Casimir bounds for spins 1 and 3/2 on an 8-site fragment of the triangular lattice

Sites 1, 3, 4, 8 have spin s = 1; sites 2, 5, 6, 7 have spin s = 3/2. H = Σ J Sᵢ·Sⱼ over 11 bonds:
J = 2 on 2–5, 5–6, 5–7, 6–7
J = 1 on 2–3, 2–4, 3–5, 4–5, 4–6, 7–8
J = −1 on 1–3
Bound E₀, the lowest of its 20,736 energies, by splitting H into solvable pieces.

Bounds are rounded outwards (lower ones down, upper ones up). Gaps, the slack and its shares come from the printed numbers.

If H is a sum of pieces, E₀ is at least the sum of their lowest eigenvalues. S(A) sums the spins on the sites A, so S(A)² = Σ s(s+1) + 2Σ Sᵢ·Sⱼ. Two such spins of sizes a and b, coupled to c (written a ⊗ b → c), have S(A)·S(B) = [c(c+1) − a(a+1) − b(b+1)]/2.

Minimizing each bond, E₀ ≥ −1×1 − 6×1×(3/2 + 1) − 4×2×(3/2)×(3/2 + 1) = −46. That would need S₅·S(2,3,4,6,7) = −3×3.75 − 2×2.5 = −16.25, below its minimum −11.25.

A star is a site with some of its neighbours. A linear program shares the couplings among stars:
  S₅·S(2,3,4,6,7) ≥ −(3/2)×(13/2 + 1) = −11.25
  S₂·S(3,4,5) ≥ −(3/2)×(7/2 + 1) = −6.75
  S₆·S(4,5,7) ≥ −(3/2)×(4 + 1) = −7.5
  S₇·S(5,6,8) ≥ −(3/2)×(4 + 1) = −7.5
  −S₁·S₃ ≥ −1×1 = −1
Pairs in several pieces get their full J: 2×1 = 2 on 2–5, 5–6, 5–7, 6–7. So E₀ ≥ −11.25 − 6.75 − 7.5 − 7.5 − 1 = −34. No weights do better: ⟨Sᵢ·Sⱼ⟩ = 1 on 1–3; −2.5 on 2–3, 4–6; −1.5 on 2–4, 3–5, 4–5, 7–8; −2.75 on 2–5, 6–7; −2.25 on 5–6; −3.25 on 5–7 obeys all such inequalities at this energy. But it makes S(5,6,7)² = 11.25 + 2×(−2.25 − 3.25 − 2.75) = −5.25, below its minimum 0.75.

Adding triangles:
  0.5 S(2,3,5)² ≥ 0
  0.5 S(2,4,5)² ≥ 0
  S(5,6,7)² ≥ (1/2)×(3/2) = 0.75
  −S₁·S₃ ≥ −1×1 = −1
  S₄·S₆ ≥ −1×(3/2 + 1) = −2.5
  S₇·S₈ ≥ −1×(3/2 + 1) = −2.5
Pairs in several pieces get their full J: 2×1 = 2 on 2–5. Subtract the squares' s(s+1) terms, 5×3.75 + 1×2 = 20.75. So E₀ ≥ 0.75 − 1 − 2.5 − 2.5 − 20.75 = −26. Bicliques such as S(2,5)·S(3,4) gain nothing.

S(A)², S(B)² and S(A)·S(B) commute, so mixed pieces are solvable too, bonded or not:
  S(2,5)·S(3,4) + S(2,5)² is least at 1 ⊗ 2 → 1: (−3) + 2 = −1
  S₆·S(4,5,7) + 0.3 S(4,5,7)² is least at 3/2 ⊗ 2 → 1/2: (−4.5) + 0.3×6 = −2.7
  S₇·S(5,6,8) + 0.3 S(5,6,8)² is least at 3/2 ⊗ 2 → 1/2: (−4.5) + 0.3×6 = −2.7
  −0.6 S₄·S(5,7) + 0.2 S(5,7)² is least at 1 ⊗ 1 → 2: −0.6×1 + 0.2×2 = −0.2
  −0.6 S₈·S(5,6) + 0.2 S(5,6)² is least at 1 ⊗ 1 → 2: −0.6×1 + 0.2×2 = −0.2
  −S₁·S₃ ≥ −1×1 = −1
Pairs in several pieces get their full J: 1 + 0.6 − 0.6 = 1 on 4–5; 0.6 − 0.6 = 0 on 4–7, 5–8, 6–8; 1 + 0.6 + 0.4 = 2 on 5–6, 5–7; 2×1 = 2 on 6–7. Subtract the squares' s(s+1) terms, 4×3.75 + 0.6×2 = 16.2. So E₀ ≥ −1 − 2.7 − 2.7 − 0.2 − 0.2 − 1 − 16.2 = −24.

Any state's mean energy bounds E₀ from above. A collinear state with 2, 4, 7 down frustrates 2–4, 3–5, 5–6 and gives −3×4.5 − 4×1.5 − 1 + 2×1.5 + 4.5 = −13. In a coupled state Sᵢ acts as gᵢS(A) (projection theorem), with g = 1 at first. Joining A to B adds the energy K times the product S(A)·S(B), where K = Σ J gᵢgⱼ over the bonds between them:
  Align S(1,3) to 2: g = 1/2, inner bonds −1×1 = −1.
  Align S(4,7) to 5/2: g = 2/5 for s = 1 and 3/5 for s = 3/2.
  S(4,7) with S₈, 5/2 ⊗ 1 → 3/2: product (3.75 − 8.75 − 2)/2 = −3.5, K = 1×(3/5) = 0.6, energy −2.1; g scales by (8.75 − 3.5)/3.75 = 7/5 and −2/5.
  S(4,7,8) with S₆, 3/2 ⊗ 3/2 → 1: product (2 − 3.75 − 3.75)/2 = −2.75, K = 1×(14/25) + 2×(21/25) = 2.24, energy −6.16; g scales by 1/2 and 1/2.
  S₂ with S(4,6,7,8), 3/2 ⊗ 1 → 5/2: product (8.75 − 3.75 − 2)/2 = 1.5, K = 1×(7/25) = 0.28, energy 0.42; g scales by (3.75 + 1.5)/8.75 = 3/5 and 2/5.
  S(2,4,6,7,8) with S₅, 5/2 ⊗ 3/2 → 1: product (2 − 8.75 − 3.75)/2 = −5.25, K = 2×(3/5) + 1×(14/125) + 2×(1/5) + 2×(21/125) = 2.048, energy −10.752; g scales by (8.75 − 5.25)/2 = 7/4 and −3/4.
  S(1,3) with S(2,4…8), 2 ⊗ 1 → 1: product (2 − 6 − 2)/2 = −3, K = 1×(1/2)×(21/20) + 1×(−3/4)×(1/2) = 0.15, energy −0.45.
So E₀ ≤ −1 − 2.1 − 6.16 + 0.42 − 10.752 − 0.45 = −20.042, with S = 1.

method | certified E₀ | relative gap to −21.475
11 bonds | ≥ −46.000 | 114%
+ 46 stars | ≥ −34.000 | 58%
+ 4 triangles | ≥ −26.000 | 21%
+ 3 bicliques | ≥ −26.000 | 21%
6 pieces as above | ≥ −24.000 | 12%
best mixed pieces found (0.4 s) | ≥ −23.006 | 7.1%
SDP, ⟨O†O⟩ ≥ 0 for O linear in the spins (28 moments, <0.1 s) | ≥ −27.879 | 30%
SDP, O quadratic (434 moments, 0.2 s) | ≥ −22.006 | 2.5%
collinear | ≤ −13.000 | 39%
coupled | ≤ −20.042 | 6.7%
diagonalization (blocks ≤ 601, 0.2 s) | −21.476 to −21.475 | 0

Uncertified ⟨Sᵢ·Sⱼ⟩ in the ground state (coupled state in brackets): 0.96 (1.00) on 1–3, −1.34 (−1.58) on 2–3, −1.46 (0.42) on 2–4, −2.50 (−3.15) on 2–5, 0.09 (1.13) on 3–5, 0.39 (−0.59) on 4–5, −1.98 (−1.54) on 4–6, −1.00 (−1.05) on 5–6, −1.66 (−0.88) on 5–7, −1.96 (−2.31) on 6–7, −1.99 (−2.10) on 7–8. The last split's slack, −21.475 + 24 = 2.525, divides among its pieces by how far their means in that state (from unrounded correlations) exceed their minima:
piece | mean | minimum | share
S(2,5)·S(3,4) + S(2,5)² | 0.18 | −1 | 47%
S₆·S(4,5,7) + 0.3 S(4,5,7)² | −2.27 | −2.7 | 17%
S₇·S(5,6,8) + 0.3 S(5,6,8)² | −2.33 | −2.7 | 15%
−0.6 S₈·S(5,6) + 0.2 S(5,6)² | 0.08 | −0.2 | 11%
−0.6 S₄·S(5,7) + 0.2 S(5,7)² | 0.02 | −0.2 | 9%
−S₁·S₃ | −0.956 | −1 | 2%
Rounding makes the shares total 101%.

Diagonalization finds S = 1 for the ground state. It puts other total spins, led by 2, above −21.209, so at least 0.266 higher.